The critical coupling of a confined well in three dimensions

(a) A particle in three dimensions is kept in r < 1, with ∂ψ/∂n = −2ψ at r = 1. It has H = p² − λv, with ħ = 1 and v = 1 + r³. Enclose the coupling λ₁ above which it has a negative level.
(b) As in (a), with v = 1 + 2r³.
(c) As in (a), with v = 1 + 3r³.

Bounds are rounded outwards (lower ones down, upper ones up), and β is rounded up. Gaps and percentages come from the rounded numbers as printed.

(a) The lowest state f is radial. Here ∇²f = f″ + 2f′/r, with weight r². The wall sets f′(1) = −2f(1). Let G invert f ↦ −∇²f; here Grⁿ = ((n + 4)/2 − rⁿ⁺²)/((n + 2)(n + 3)). Then 1/λ₁ is the top eigenvalue of the positive Birman–Schwinger operator K = Gv. The trace of K is (Gv)(0) = 1/3 + 7/60 = 9/20, so λ₁ ≥ 20/9 > 2.222.

For f > 0 and g = Kf, −∇²g = vf, so Barta's inequality and the Rayleigh quotient of g give inf f/g ≤ λ₁ ≤ ∫vfg/∫vg². Integrals use ∫rⁿ = 1/(n + 3) with the weight.

With f = 1, vf = 1 + r³ and g = (1/60)h, where h = 27 − 10r² − 2r⁵.
  (27 − 10r² − 2r⁵)(f/g − 20/9) = 200r²/9 + 40r⁵/9 ≥ 0
  ∫vfh = 9 − 2 + 9/2 − 3/2 − 2/11 = 108/11
  ∫vh² = 243 − 108 + 243/2 + 100/7 − 81 + 14 − 108/11 + 44/13 + 1/4 = 791199/4004
So λ₁ ≥ 20/9 > 2.222 and λ₁ ≤ 60·(108/11)/(791199/4004) < 2.982.

By the trace, K's other eigenvalues are at most 9/20 − 87911/262080 ≤ 0.12 = β. This f has ∫vf² = 1/3 + 1/6 = 1/2, and Temple's inequality for K gives λ₁ ≥ (∫vfg − β∫vf²)/(∫vg² − β∫vfg) = (9/55 − 0.12·(1/2))/(87911/1601600 − 0.12·(9/55)) > 2.939.

So 2.939 ≤ λ₁ ≤ 2.982, a gap of 1.4% of λ₁ itself. Numerically (uncertified) λ₁ ≈ 2.9696. On the same scale the lower bounds 2.222, 2.222 and 2.939 miss it by 25%, 25% and 1.0%, and the upper by 0.42%.

(b) The trace of K is (Gv)(0) = 1/3 + 7/30 = 17/30, so λ₁ ≥ 30/17 > 1.7647.

With f = 1, vf = 1 + 2r³ and g = (1/30)h, where h = 17 − 5r² − 2r⁵.
  (17 − 5r² − 2r⁵)(f/g − 7/4) = 1/4 + 35r²/4 + 7r⁵/2 ≥ 0
  ∫vfh = 17/3 − 1 + 17/3 − 3/2 − 4/11 = 559/66
  ∫vh² = 289/3 − 34 + 289/3 + 25/7 − 51 + 7 − 136/11 + 44/13 + 1/2 = 659213/6006
So λ₁ ≥ 7/4 = 1.75 and λ₁ ≤ 30·(559/66)/(659213/6006) < 2.3150.

By the trace, K's other eigenvalues are at most 17/30 − 659213/1526070 ≤ 0.14 = β. This f has ∫vf² = 1/3 + 1/3 = 2/3, and Temple's inequality for K gives λ₁ ≥ (∫vfg − β∫vf²)/(∫vg² − β∫vfg) = (559/1980 − 0.14·(2/3))/(659213/5405400 − 0.14·(559/1980)) > 2.2927.

So 2.2927 ≤ λ₁ ≤ 2.3150, a gap of 0.97% of λ₁ itself. Numerically (uncertified) λ₁ ≈ 2.30841. On the same scale the lower bounds 1.7647, 1.7500 and 2.2927 miss it by 24%, 24% and 0.68%, and the upper by 0.29%.

(c) The trace of K is (Gv)(0) = 1/3 + 7/20 = 41/60, so λ₁ ≥ 60/41 > 1.4634.

With f = 1, vf = 1 + 3r³ and g = (1/60)h, where h = 41 − 10r² − 6r⁵.
  (41 − 10r² − 6r⁵)(f/g − 60/41) = 600r²/41 + 360r⁵/41 ≥ 0
  ∫vfh = 41/3 − 2 + 41/2 − 9/2 − 18/11 = 859/33
  ∫vh² = 1681/3 − 164 + 1681/2 + 100/7 − 369 + 42 − 1476/11 + 396/13 + 27/4 = 9935711/12012
So λ₁ ≥ 60/41 > 1.4634 and λ₁ ≤ 60·(859/33)/(9935711/12012) < 1.8882.

By the trace, K's other eigenvalues are at most 41/60 − 9935711/18760560 ≤ 0.16 = β. This f has ∫vf² = 1/3 + 1/2 = 5/6, and Temple's inequality for K gives λ₁ ≥ (∫vfg − β∫vf²)/(∫vg² − β∫vfg) = (859/1980 − 0.16·(5/6))/(9935711/43243200 − 0.16·(859/1980)) > 1.8740.

So 1.8740 ≤ λ₁ ≤ 1.8882, a gap of 0.75% of λ₁ itself. Numerically (uncertified) λ₁ ≈ 1.88392. On the same scale the lower bounds 1.4634, 1.4634 and 1.8740 miss it by 22%, 22% and 0.53%, and the upper by 0.23%.